Ground state of 17 particles with the Coulomb repulsion 1/r on an open cylinder

17 identical classical particles lie on the cylinder ρ = 1, 0 ≤ z ≤ 4 (ρ is the distance from the z axis). Each of the 136 pairs adds v = 1/r, with r the straight-line distance. Enclose the lowest energy E₀ over all configurations.

Bounds are rounded outwards (lower ones down, upper ones up). Gaps come from the printed bounds, and shares of the gap are rounded so that they add up.

The tangent in r² at r = 3.26 gives v ≥ 0.46012 − 0.014432r² (rounded outwards). All points lie in a ball of squared radius 5, so Σ_pairs r² ≤ 1445, and E₀ ≥ 41.7. A regular 17-gon at ρ = 1 has the distances 0.367, 0.722, 1.053, 1.347, 1.596, 1.79, 1.924, 1.991. Unrounded, they give v = 2.721, 1.384, 0.9498, 0.7422, 0.6266, 0.5586, 0.5198, 0.5021, so E₀ ≤ 136.1.

The best of 600 numerical descents (point group C2), with its particles grouped by place on the meridian, and with distances and energies from the unrounded positions:
particles | ρ | z | azimuths φ (°) | nearest r | Σv within
6 | 1 | 0 | 0 59 118 177 238 298 | 0.98 to 1 | 10.967
2 | 1 | 1.45 to 1.55 | 201 333 | 1.39 to 1.47 | 0.547
1 | 1 | 2 | 119 | 1.387 | 0
2 | 1 | 2.45 to 2.55 | 37 265 | 1.39 to 1.47 | 0.547
6 | 1 | 4 | 0 61 120 179 238 300 | 0.98 to 1 | 10.967
Pairs between rows add 6.099 (1 with 2), 2.508 (1 with 3), 4.221 (1 with 4), 8.505 (1 with 5), 1.223 (2 with 3), 2.461 (2 with 4), 4.221 (2 with 5), 1.223 (3 with 4), 2.508 (3 with 5), 6.099 (4 with 5). The total, verified and rounded up, gives E₀ ≤ 62.096.

Let K(x, x′) = Σ_m K_m(s, s′) cos m(φ − φ′), s being the place on the meridian. If each K_m is a positive semidefinite form in a few functions of s, then Σ_ij K, with i = j included, is a sum of squares. Subtracting it and sharing the one-body terms among the pairs gives E₀ ≥ 136 min [v − 2K(x, x′) + W(x) + W(x′)] with W = −K(x, x)/16. With functions adapted to the trial configuration above, a semidefinite program picks K at sampled positions, and the minimum is then bounded rigorously on small cells that cover all positions. Its dual, the relaxed optimum, is a pair distribution that no configuration need have. The table gives its (uncertified) particle count and mean z in zones cut midway between the rows above, omitting zones with under 0.01 and merging neighbours whose means nearly coincide. Gaps are relative to 17a|v′(a)| = 17.0, with a = 0.999 the median nearest distance.
functions for m = 0, 1, … | relaxed optimum | lower bound | gap | seconds
4 3 | 6.29 at ≈0, 2.22 at 1.29, 0.01 at 2, 2.21 at 2.72, 6.27 at 4 | 56.46 | 33% | 6.0
6 4 3 | 6.42 at ≈0, 2.08 at 1.53, 0.01 at 2, 2.07 at 2.47, 6.42 at 4 | 60.18 | 11% | 5.1
7 6 5 4 2 | 6.06 at ≈0, 1.91 at 1.47, 1.04 at 2, 1.93 at 2.54, 6.06 at 4 | 61.723 | 2.2% | 6.0
10 9 8 7 6 4 2 | 5.82 at ≈0, 2.68 at 1.47, 2.68 at 2.53, 5.82 at 4 | 62.038 | 0.34% | 14
13 12 11 11 10 9 7 6 3 | 5.83 at ≈0, 2.67 at 1.47, 0.01 at 2.01, 2.67 at 2.53, 5.82 at 4 | 62.042 | 0.32% | 23

A harmonic costs nothing on a thin ring where its own sum vanishes. On the trial's first row of 6, the unrounded angles give Σ_ij cos m(φ − φ′) = 0.004, 0.003, 0.01, 0.01, 0.11, 35.61, 0.21, 0.06 for m = 1 to 8. Of the best kernel's gap of 0.054 (with shares from unrounded values), 41% is the trial's Σ_ij K, led by m = 1 (15%), m = 0 (8%), m = 5 (7%) and m = 4 (5%). Passing from sampled positions to whole cells loses 7%, and the rest is pairs above the minimum.

The number n of particles with 0.75 < z < 3.25 is 5 in the trial and 5.35 in the best kernel's relaxed optimum. Once n is fixed, pairs with two, one or no particles there can have separate minima. For n = 5 a new kernel gives 10 × 0.444616 + 60 × 0.454289 + 66 × 0.459799 ≥ 62.050. One more kernel is made for n = 0 to 4 together and one for n = 6 to 17 together (31 s in all), and each n takes the best bound from any kernel, the earlier ones included:
n | E, at least
0 to 2 | 62.839
3 | 62.538
4 | 62.219
5 | 62.050
6 | 62.091
7 | 62.291
8 to 17 | 62.503
Bounds above 62.096 rule out all but n = 5 and 6 for a ground state. In all, 62.050 ≤ E₀ ≤ 62.096, a gap of 0.27% against the tangent's 120%.